A Delsarte–Yudin test of the axes through an extended cyclic code of length 18 and dimension 9 over GF(2) as a ground state of exp(−2r)/r on ℝP¹⁷

N = 256 undirected axes in ℝ¹⁸ act as classical particles. Two at an angle θ have the distance r = sin θ. The energy E sums exp(−2r)/r over all 32640 pairs, and E₀ is its minimum. The candidate is the axes through the sequences of length 17 over GF(2) that obey the linear recurrence with characteristic polynomial z⁹ + z⁶ + z⁵ + z⁴ + z³ + 1, each followed by its sum, with each symbol replaced by ±1 and the whole vector normalized.

Bounds are rounded outwards (lower ones down, upper ones up). Unlike other decimals, differences from a bound (also as percentages) use its printed value.

Words that differ in w places have the inner product 1 − (1/9)w. The code is linear, and listing it gives each word's partners as 102 at w = 6, 153 at w = 8, 153 at w = 10, 102 at w = 12, 1 at w = 18. Opposite points share an axis, so the counts at ± each inner product are added and halved.

Write exp(−2r)/r as f(t), with t = cos²θ. The zonal polynomials of ℝP¹⁷ are P₁ = (18t − 1)/17, P₂ = (440t² − 120t + 3)/323, P₃ = (4576t³ − 2640t² + 330t − 5)/2261, … Decimals are calculated from unrounded values, and then rounded.
t | partners n | f | P₁ | P₂ | P₃
1/81 | 153 | 0.1378754 | −7/153 | 10403/2119203 | −0.00058368
1/9 | 102 | 0.1609395 | 1/17 | −397/26163 | 3901/1648269
So E/N = ½ Σ n f = 18.7554. The candidate's structure factors S_k = 1 + Σ n P_k are S₁ = 0, S₂ = 2816/13851, S₃ = 1.1521, so it's a 1-design. Any configuration's S_k are sums of squares, and for h = Σ c_k P_k,
2E/N = 256c₀ − h(1) + Σ n (f − h) + Σ_(k≥1) c_k S_k.
A bound needs h ≤ f and c₁, c₂, … ≥ 0.

Interpolating f at its own 1/81, 1/81, 1/9, 1/9 gives Newton coefficients 0.1378754, 0.2085339, 0.2530255, 0.2784716, and h = 0.1489385 + 0.2696572 P₁ + 0.2759191 P₂ + 0.1375927 P₃. It proves E₀/N ≥ 18.6480, and misses the candidate by (c₂S₂ + c₃S₃)/2 ≈ 0.107.

In an ideal 2-design, the 255 partners would have Σt = 119/9, Σt² = 17/15. Radau quadrature puts them at 0 and the root of 35t − 3, with weights 100.74, 154.26. The divided differences of f at 0, 3/35, 3/35 are
order 0: 0.1353353, 0.1545002, 0.1545002
order 1: 0.223591, 0.2460725
order 2: 0.2622839
Newton's products expand as
t = 1/18 + (17/18) P₁
t(t − 3/35) = 1/280 + (68/385) P₁ + (323/440) P₂
So h = 0.1486937 + 0.2574948 P₁ + 0.1925402 P₂. The slack f − h = t(t − 3/35)² f⁽³⁾(ξ)/6 is nonnegative, like every derivative of f. Hence E₀/N ≥ (256c₀ − h(1))/2 ≈ (256 × 0.1486937 − 0.598729)/2, and
18.7334 ≤ E₀/N ≤ 18.7554.

These bounds differ by 0.0220, which is 8.9% of the 0.247 saved over random positions. Of the slack, 6.0% comes from t = 1/81, 4.8% from t = 1/9 and 89.2% from S₂.

Lower degrees give 18.676 (degree 1, contacts at 0.052).